Ising triangular-lattice fragment of six spins with a mode that reaches two spins

With Pauli matrices X, Y, Z, and no cut-off on the quanta, whose energy is the unit,
H = h + a†a + gV(a + a†), g = 0.5,
h = 0.25(Z₁ + Z₂ + Z₃ + Z₄ + Z₅ + Z₆) − 0.5(Z₁Z₂ + Z₁Z₃ + Z₂Z₃ + Z₃Z₄ + Z₄Z₅ + Z₄Z₆ + Z₅Z₆),
V = X₄ + X₅.
Enclose the lowest energy E.

Bounds, which may include a small safety margin, are rounded outwards (lower ones down, upper ones up). Gaps come from the printed numbers.

h has the lowest level −5.000. With |A|² = A†A, dropping |a + gV|² leaves h − 0.25V² ≥ −5.562, where
V² = 2 + 2X₄X₅.
The bound ignores the commutators
C = [h, V] = 0.5i(Y₄ + Y₅) − i(Z₃Y₄ + Y₄Z₅ + Z₄Y₅ + Y₄Z₆ + Y₅Z₆),
D = [V, C] = −Z₄ − Z₅ + 2(Z₃Z₄ + Z₄Z₆ + Z₅Z₆) − 4(Y₄Y₅ − Z₄Z₅),
C†C = 5.5 − Z₃ − Z₄ − Z₅ − 2Z₆ + 2(Z₃Z₅ + Z₃Z₆ + X₄X₅ + Z₄Z₆ + Z₅Z₆) + 2.5Y₄Y₅ − Z₃Y₄Y₅ − 2Y₄Y₅Z₆ + 2Z₃Y₄Y₅Z₆.

Eigenstates have ⟨[H, Va]⟩ = ⟨(C − V)a − gV²⟩ = 0. Adding cg times this and its adjoint turns the square into |a + g(1 − c)V − gcC|², and leaves h − g²[(1 + c²)V² − c(1 − c)D + c²C†C]. Its lowest level, a lower bound on E for any c, is at least −5.325 at c = 0.1, −5.268 at 0.15, −5.252 at 0.2, −5.277 at 0.25 and −5.344 at 0.3 (near the best of eleven values tried, 20 ms in all). For c = 0.2 the operator is
h − 0.26V² + 0.04D − 0.01C†C = −0.575 + 0.25(Z₁ + Z₂) + 0.26Z₃ + 0.22(Z₄ + Z₅) + 0.27Z₆ − 0.5(Z₁Z₂ + Z₁Z₃ + Z₂Z₃) − 0.42Z₃Z₄ − 0.02(Z₃Z₅ + Z₃Z₆) − 0.54X₄X₅ − 0.185Y₄Y₅ − 0.34Z₄Z₅ − 0.44(Z₄Z₆ + Z₅Z₆) + 0.01Z₃Y₄Y₅ + 0.02Y₄Y₅Z₆ − 0.02Z₃Y₄Y₅Z₆.

The adiabatic bound works with the coordinate q = (a + a†)/2 instead. The zero-point energy of an oscillator of frequency κ gives a†a ≥ (1 − κ²)q² − (1 − κ)/2, and what is left can be minimized at each q. The lowest level of h + qV is concave in q, so it lies above its chords, and its slope is at most 2 in size. At q = 0, ±0.2, …, ±1.2 it is at least −5.001, −5.028, −5.109, −5.241, −5.419, −5.638, −5.89. With κ = 0.55 the worst piece is −5.001 − 0.135q + 0.6975q² − 0.225, at q ≈ 0.097, so E ≥ −5.233. A finer and wider grid gives −5.211 at κ = 0.6, and a coherent state at q = 0 gives E ≤ −4.999.

Ritz gives −5.126 with 1 quantum, −5.1496 with 2 and −5.15545 with 4. From below, E ≥ x if every 64×64 pivot Fₙ = h + n − x − (n + 1)g²VFₙ₊₁⁻¹V is positive, where a completed square shows Fₙ ≥ n/2 for large n. With that and Ritz at 17 quanta, E is in [−5.1556023, −5.1556022] (80 ms). Relative to the shift from h's level (≈ 0.156) the gaps are 261% (square), 62% (commutator) and 36% (adiabatic).

uncertified means | h | V² | D | C†C
lowest level at c = 0 | −4.94 | 2.49 | 12.73 | 16.93
at c = 0.2 | −4.97 | 2.34 | 12.57 | 17.44
Ritz state, with ⟨a†a⟩ ≈ 0.084 | −4.85 | 2.25 | 11.35 | 18.04

As g varies, with the lower bounds on the left:
g | square | commutator (c) | adiabatic (κ) | E | coherent state
0.125 | −5.032 | −5.015 (0.2) | −5.016 (0.97) | [−5.009, −5.008] | −4.999
0.25 | −5.129 | −5.058 (0.2) | −5.051 (0.9) | [−5.034, −5.033] | −4.999
0.375 | −5.301 | −5.135 (0.2) | −5.112 (0.8) | [−5.080, −5.079] | −4.999
0.5 | −5.562 | −5.252 (0.2) | −5.211 (0.6) | [−5.156, −5.155] | −4.999
0.75 | −6.420 | −5.660 (0.2) | −5.813 (0.15) | [−5.539, −5.538] | −5.351
1 | −7.829 | −6.979 (0.1) | −7.297 (0.05) | [−6.841, −6.840] | −6.811